How much charge puts BH⁵⁺'s 2pπ level at −3.125?

An electron in ℝ³ has H = −½Δ − λ(5/r_A + 1/r_B) in atomic units, with A and B fixed 2 apart. 2pπ is the lowest level with axial angular momentum 1. We enclose the coupling λ at which its energy is −3.125.

Bounds are rounded outwards (lower ones down, upper ones up), and the denominator ⟨P·WP⟩ is rounded down. Gaps come from the printed bounds.

Put ξ = (r_A+r_B)/2, η = (r_B−r_A)/2 and ψ = (x+iy)e^(−2.5ξ)P(ξ,η), with AB along z. Times 2r_Ar_B, the equation becomes LP = λWP, with W = 12ξ + 8η ≥ 4 and
LP = −(ξ²−1)(P_ξξ − 5P_ξ) − 4ξ(P_ξ − 2.5P) − (1−η²)(P_ηη − 6.25P) + 4ηP_η.
L is symmetric for the weight [(ξ²−1)(1−η²)]e^(−5ξ), under which ξ and η are independent, with ⟨ξ⟩ = 43/30, ⟨ξ²⟩ = 161/75, ⟨η²⟩ = 1/5, ⟨η⁴⟩ = 3/35, ⟨η⁶⟩ = 1/21, ⟨η⁸⟩ = 1/33, ⟨η¹⁰⟩ = 3/143 and ⟨η¹²⟩ = 1/65.

λ is the lowest eigenvalue of this problem, and Temple's bound needs a floor ρ under the second. The values of 1/λ are the eigenvalues of the attraction relative to −½Δ + 3.125. For one charge Z they are (2/5)Z times 1/2 (once), 1/3, 1/4, …, from hydrogen's levels at m = 1. By Weyl's inequality, the sum's second is at most A's second plus B's first. So 1/λ₂ ≤ (2)(1/3) + (2/5)(1/2), and ρ = 15/13 will do. Adding the two top ones already gives λ ≥ 5/6.

L acts as
L(1) = 6.25 + 10ξ − 6.25η²,
L(η) = 10.25η + 10ξη − 6.25η³,
L(η²) = −2 + 16.25η² + 10ξη² − 6.25η⁴,
L(η³) = −6η + 24.25η³ + 10ξη³ − 6.25η⁵,
L(η⁴) = −12η² + 34.25η⁴ + 10ξη⁴ − 6.25η⁶,
so P = 4 + 8η + 9η² + 7η³ + 3η⁴ has LP = 7 + 40ξ + 40η + 80ξη + 85.25η² + 90ξη² + 119.75η³ + 70ξη³ + 46.5η⁴ + 30ξη⁴ − 43.75η⁵ − 18.75η⁶ and WP = 48ξ + 32η + 96ξη + 64η² + 108ξη² + 72η³ + 84ξη³ + 56η⁴ + 36ξη⁴ + 24η⁵.
Then ⟨P·LP⟩/⟨P·WP⟩ ≈ 1362.87/1468.02, the mean, is between 0.9283 and 0.9284, so λ ≤ 0.9284. The residual f = LP − 0.93WP is
7 − 4.64ξ + 10.24η − 9.28ξη + 25.73η² − 10.44ξη² + 52.79η³ − 8.12ξη³ − 5.58η⁴ − 3.48ξη⁴ − 66.07η⁵ − 18.75η⁶.
Averaged over η, f² is about 188.53 − 252.81ξ + 90.125ξ², and its exact coefficients give ⟨f²⟩ ≤ 19.7. The variance is at most ⟨f²/W⟩/⟨P·WP⟩, and W ≥ 4 puts that under 19.7/(4×1468.02) ≤ 0.00336. Temple's bound, mean − variance/(ρ − mean), is λ ≥ 0.9283 − 0.00336/(15/13 − 0.9284) ≥ 0.913.

Goerisch's device recovers what W ≥ 4 wastes: for any polynomial w, ⟨f²/W⟩ ≤ 2⟨fw⟩ − ⟨Ww²⟩ + ⟨(f−Ww)²⟩/4. From 4.93 at w = 0, the best w of degrees (0,1) in ξ and η gives 4.68 (λ ≥ 0.9141), (1,2) gives 2.68 (λ ≥ 0.9202), (1,4) gives 1.29 (λ ≥ 0.9244), (2,6) gives 0.872 (λ ≥ 0.9256) and (4,8) gives 0.862 (λ ≥ 0.9256).

At w = 0, dropping any term but the 4 from 4 + 8η + 9η² + 7η³ + 3η⁴ leaves only λ ≤ 1.02 without 8η, only λ ≤ 0.979 without 9η², [0.591, 0.948] without 7η³ and [0.870, 0.931] without 3η⁴.

Lehmann's method maximizes Temple's bound over all P of given degrees in ξ and η, still with ρ = 15/13. The small w has the same degrees as P, and the large w, which the gap refers to, one more in ξ and two more in η. Each row raises whichever degree turns out to help more.
degrees | λ ≥ (small w) | λ ≥ (large w) | λ ≤ | gap/λ | time
(0,0) | none | none | 1.125 | – | 2 ms
(0,1) | 0.458 | 0.819 | 0.982 | 18% | 4 ms
(0,2) | 0.846 | 0.902 | 0.938 | 3.9% | 4 ms
(0,3) | 0.9070 | 0.9212 | 0.9290 | 0.84% | 7 ms
(0,4) | 0.9199 | 0.9258 | 0.9279 | 0.23% | 8 ms
(1,4) | 0.92553 | 0.92667 | 0.92745 | 0.084% | 30 ms
(1,5) | 0.927080 | 0.927281 | 0.927370 | 0.0096% | 30 ms
(1,6) | 0.927213 | 0.927329 | 0.927366 | 0.0040% | 50 ms
(2,6) | 0.9273448 | 0.9273553 | 0.9273598 | 0.00049% | 0.1 s

By scaling, charges 5 and 1 at the distance 2λ have the energy (−3.125)/λ². By the virial theorem, distance times energy falls as they part, so BH⁵⁺ at 2 has 2pπ below (−3.125)/0.92736 ≤ −3.369.